Building the Kantorovich potential of three electrons on 9 sites of a simple cubic lattice

A finite lattice model has three electrons, at most one per site. The sites are A (1,1,0), B (2,1,0), C (1,2,0), D (1,3,0), E (0,0,1), F (1,0,1), G (1,1,1), H (1,2,1), J (1,1,2). The Coulomb pair energy 36/r is rounded to w = 36, 25, 21, 18, 16, 15, 13, 11, 11 at squared distances r² = 1, 2, 3, 4, 5, 6, 8, 10, 11. The mean occupations are ρ = A 0.2, B 0.2, C 0.6, D 0.4, E 0.4, F 0.4, G 0.2, H 0.4, J 0.2. A plan is a mixture of configurations (lists of occupied sites) with these means, and V is the least mean repulsion of any plan. No quantum state with these occupations has less.

The pair energies are
   B  C  D  E  F  G  H  J
A 36 36 18 21 25 36 25 18
B    25 16 15 21 25 21 16
C       36 15 16 25 36 16
D          11 11 16 25 13
E             36 25 16 21
F                36 18 25
G                   36 36
H                      25

Given any potential u on the sites, call a configuration's repulsion minus its sum of u its net energy. If c is the lowest of the 84 net energies, averaging gives V ≥ c + Σ u_i ρ_i. Start from the Hartree potential Σ_{j≠i} w_ij ρ_j, rounded: u = A 75, B 60, C 62, D 53, E 51, F 57, G 80, H 67, J 57. The lowest is ADG, with c = 70 − 75 − 53 − 80 = −138, so V ≥ −138 + 182.8 = 44.8.

If every lowest configuration has at most k electrons in a set S, but ρ(S) > k, raising u on S by δ gains δ(ρ(S) − k), until a fuller configuration ties. Each step scans many sets for an S with a large gain. It lists the configurations that are lowest, then one that ties with them soonest and its present net energy.
1. S = CDEFH has ρ = 2.2 but gets 1 from ADG. DEG has 2 there, at 52 − 53 − 51 − 80 = −132, so δ = 6. Now u = (75, 60, 68, 59, 57, 63, 80, 73, 57), c = −144, V ≥ 52.
2. S = BCEFJ has ρ = 1.8 but gets at most 1 from ADG, DEG. CEG has 2 there, at 65 − 68 − 57 − 80 = −140, so δ = 4. Now u = (75, 64, 72, 59, 61, 67, 80, 73, 61), c = −148, V ≥ 55.2.
3. S = BCDHJ has ρ = 1.8 but gets 1 from CEG, DEG. ADJ has 2 there, at 49 − 75 − 59 − 61 = −146, so δ = 2. Now u = (75, 66, 74, 61, 61, 67, 80, 75, 63), c = −150, V ≥ 56.8.
4. S = CHJ has ρ = 1.2 but gets at most 1 from ADJ, BDG, BEH, CEG, DEG. CFJ has 2 there, at 57 − 74 − 67 − 63 = −147, so δ = 3. Now u = (75, 66, 77, 61, 61, 67, 80, 78, 66), c = −153, V ≥ 57.4.
5. S = ABCDEF has ρ = 2.2 but gets 2 from ADJ, BEH, CEG, CFJ. ADF has 3 there, at 54 − 75 − 61 − 67 = −149, so δ = 4. Now u = (79, 70, 81, 65, 65, 71, 80, 78, 66), c = −161, V ≥ 58.2.
6. S = CDH has ρ = 1.4 but gets 1 from ADF, ADJ, BCE, BEH, CEG, CFJ. CFH has 2 there, at 70 − 81 − 71 − 78 = −160, so δ = 1. Now u = (79, 70, 82, 66, 65, 71, 80, 79, 66), c = −162, V ≥ 58.6.

The lowest configurations can now be mixed into ρ, and such a plan attains the bound:
probability | configuration | repulsion | sum of u
0.2 | ADJ | 18 + 18 + 13 = 49 | 211
0.2 | BCE | 25 + 15 + 15 = 55 | 217
0.2 | CEG | 15 + 25 + 25 = 65 | 227
0.2 | CFH | 16 + 36 + 18 = 70 | 232
0.2 | DFH | 11 + 25 + 18 = 54 | 216
Hence V = 0.2·49 + 0.2·55 + 0.2·65 + 0.2·70 + 0.2·54 = 58.6, which is 32.48 below the mean field, Σ_{i<j} w_ij ρ_i ρ_j = 91.08. Relative to that 32.48, the gap was 42% initially, 20% after step 1, 5.5% after step 3 and 1.2% after step 5.